A donor with mass ratio 0.5 in a cavity of radius 3: a moment bootstrap for the energy, and which identities to add

An electron moves at distance r from a charge 1 fixed at the origin, and at distance ρ from the z axis. Its mass is 0.5 along z and 1 across, so throughout, the z terms of ∇² and of products of gradients are divided by 0.5. A hard wall confines it to r ≤ 3. E is the ground-state energy. In the crystal's effective atomic units
  H = −∇²/2 + V, with V = −1/r.
A large variational calculation gives E ≈ −0.208590 (computed). The task is to prove a lower bound without a basis set.

The configurations are 0 ≤ ρ ≤ r ≤ 3. The lowest state is unique and has no nodes, so it is a function of r and ρ. With Δ = ∇²,
  |∇r|² = 2 − ρ²/r², |∇ρ|² = 1, ∇r·∇ρ = ρ/r, Δr = 2/r + ρ²/r³, Δρ = 1/ρ.

Let ψ be the lowest state, ⟨X⟩ the mean of X with weight |ψ|², and g = ∇ ln ψ. For any function f, ⟨f(H − E)⟩ = 0, which after integrating by parts reads
  ⟨f|g|²/2 + f(V − E) − Δf/4⟩ = 0.
For any vector field Y, integrating by parts gives
  ⟨Y·g + div Y/2⟩ = 0,
where div(h∇v) = ∇h·∇v + hΔv. Here Y and ∇f must stay bounded near the charges, have no jumps, and grow at most like a power, so that no boundary term is left. The bootstrap keeps a few of these identities, forgets that they come from a wave function, and allows any probability distribution of the configuration and of g that satisfies them. The bound is the lowest energy of any allowed distribution. An identity that this distribution already satisfies can't improve it alone. One that it violates may not either, if other distributions tie with it. To prove a bound, add the identities with multipliers, so that f and Y become sums. Completing the square in g gives
  ⟨f(V − E) − Δf/4 + div Y/2 − |Y|²/(2f)⟩ ≤ 0, provided that f ≥ 0.
So if the function in these brackets is nowhere negative with E₀ in place of E, then (E − E₀)⟨f⟩ ≥ 0, and E ≥ E₀. “Proved” means that this was verified rigorously for all configurations by Bernstein subdivision. Proved bounds are rounded down, and the gaps and their percentages come from the bounds and E as printed. Limits are for ε → 0⁺, and a vanishing probability can still add to a mean that is large there. The distributions are rounded, so they meet even the kept identities only to within about 3% of their terms.

Each round scans a list of 16 simple identities for single additions, taking each f with its matching Y. It also looks for groups, by adding all the identities up to some degree and, if they gain, dropping the least useful in turn. It sets aside additions that gain too little, are numerically doubtful, or would bring more than 6 new identities or 17 in all. Of the rest it keeps the one with the largest estimate of ln(old gap/new gap)/(n + 1), even if another has a better bound. Here n is the number of identities added, and the gap is to the computed E. Any other additions shown are picked afterwards, and only if their bounds are worse and don't nearly tie. The tests on the distributions also come afterwards, and play no part in the choice.

Start with (1) and (2):
  (1) f = 1: ⟨|g|²⟩/2 − ⟨1/r⟩ − E = 0.
  (2) Y = ∇r: ⟨∇r·g⟩ + ⟨1/r⟩ + ⟨ρ²/r³⟩/2 = 0.
With f = 1 and Y = ∇r, E ≥ −1 is proved, which leaves a gap of 0.79 to the computed E.
The allowed distribution with the lowest energy is about this one (computed), which no wave function has:
  probability 1 at r = 1, ρ = 0 (along the axis), with g = −∇r
  probability ε at r = ε, ρ = 0 (at the origin, along the axis), with g = −∇r

Round 1. Some of the candidate identities, tested on this distribution with E = −1:
  (3) Y = r∇r: ⟨r∇r·g⟩ + 2 = 0.
    Here the left side is −2.00 + 2.00 ≈ 0.00.
  (4) f = r: ⟨r|g|²⟩/2 − ⟨1/r⟩/2 − ⟨ρ²/r³⟩/4 − 1 − E⟨r⟩ = 0.
    Here the left side is 1.00 − 1.00 + 0 − 1.00 + 1.00 ≈ 0.00.
  (5) f = ρ²: ⟨ρ²|g|²⟩/2 − 1 − ⟨ρ²/r⟩ − E⟨ρ²⟩ = 0.
    Here the left side is 0 − 1.00 + 0 + 0 ≈ −1.00.
  (6) Y = ρ²∇r: ⟨ρ²∇r·g⟩ + 2⟨ρ²/r⟩ + ⟨ρ⁴/r³⟩/2 = 0.
    Here the left side is 0 + 0 + 0 ≈ 0.00.
  (7) Y = ρ∇ρ: ⟨ρ∇ρ·g⟩ + 1 = 0.
    Here the left side is 0 + 1.00 ≈ 1.00.
Adding identities to those kept so far would give (computed):
  (3): no gain (meaning under about 1% of what is left to gain)
  (3) and (4): no gain
  (5) and (6): E ≥ −0.92
  (7): E ≥ −0.82
Keep (7). With f = 1 and Y = ∇r + 0.17ρ∇ρ, E ≥ −0.83 is proved, which leaves a gap of 0.62.
The allowed distribution with the lowest energy is about this one (computed), which no wave function has:
  probability 0.51 at r = 1, ρ = 0 (along the axis), with g = −∇r
  probability 0.49 at r = 3, ρ = 2 (at the wall, at 42° to the axis), with g = −∇r − 0.34∇ρ
  probability 1.2ε at r = ε, ρ = 0 (at the origin, along the axis), with g = −∇r

Round 2. Some of the candidate identities, tested on this distribution with E = −0.83:
  (5) as above.
    Here the left side is 2.08 − 1.00 − 0.65 + 1.63 ≈ 2.06.
  (6) as above.
    Here the left side is −3.49 + 1.31 + 0.15 ≈ −2.03.
  (4) as above.
    Here the left side is 2.07 − 0.94 − 0.02 − 1.00 + 1.64 ≈ 1.75.
  (3) as above.
    Here the left side is −3.64 + 2.00 ≈ −1.64.
Adding identities to those kept so far would give (computed):
  (5) and (6): E ≥ −0.61
  (3) and (4): E ≥ −0.75
  (3): no gain
Keep (5) and (6). Leaving one of them out would give, for example (computed):
  (6) alone: E ≥ −0.73
  (5) alone: E ≥ −0.63
With f = 1 + 0.2ρ² and Y = (1 − 0.06ρ²)∇r + 0.58ρ∇ρ, E ≥ −0.62 is proved, which leaves a gap of 0.41.
The allowed distribution with the lowest energy is about this one (computed), which no wave function has:
  probability 0.73 at r = 1.8, ρ = 0.8 (at 26° to the axis), with g = −0.852∇r − 0.411∇ρ
  probability 0.27 at r = 1.74, ρ = 1.74 (perpendicular to the axis), with g = −0.51∇r − 0.629∇ρ
  probability 0.88ε at r = ε, ρ = 0 (at the origin, along the axis), with g = −∇r

Round 3. Some of the candidate identities, tested on this distribution with E = −0.62:
  (4) as above.
    Here the left side is 1.48 − 0.72 − 0.06 − 1.00 + 1.11 ≈ 0.81.
  (3) as above.
    Here the left side is −2.79 + 2.00 ≈ −0.79.
  (8) Y = r²∇r: ⟨r²∇r·g⟩ + 3⟨r⟩ − ⟨ρ²/r⟩/2 = 0.
    Here the left side is −5.00 + 5.35 − 0.36 ≈ −0.01.
  (9) Y = rρ∇ρ: ⟨rρ∇ρ·g⟩ + ⟨r⟩ + ⟨ρ²/r⟩/2 = 0.
    Here the left side is −1.76 + 1.78 + 0.36 ≈ 0.38.
  (10) Y = r²ρ∇ρ: ⟨r²ρ∇ρ·g⟩ + ⟨r²⟩ + ⟨ρ²⟩ = 0.
    Here the left side is −3.11 + 3.18 + 1.28 ≈ 1.35.
  (11) f = r³: ⟨r³|g|²⟩/2 − 9⟨r⟩/2 + 3⟨ρ²/r⟩/4 − ⟨r²⟩ − E⟨r³⟩ = 0.
    Here the left side is 4.73 − 8.03 + 0.55 − 3.18 + 3.52 ≈ −2.41.
Adding identities to those kept so far would give (computed):
  (3) and (4): E ≥ −0.59
  (8): no gain
  (4), (9), (10) and (11): E ≥ −0.48
  (3): no gain
Keep (4), (9), (10) and (11). Leaving one of them out would give, for example (computed):
  (4), (9) and (11) alone: E ≥ −0.57
  (4), (9) and (10) alone: E ≥ −0.55
With f = 1 + 0.5r − 0.003ρ² − 0.05r³ and Y = (1.254 + 0.03ρ²)∇r + (1.56ρ − 1.2rρ + 0.25r²ρ)∇ρ, E ≥ −0.49 is proved, which leaves a gap of 0.28.
One more round was tried, but did not end in a better proved bound.

With 9 identities, the gap is 36% of the first one.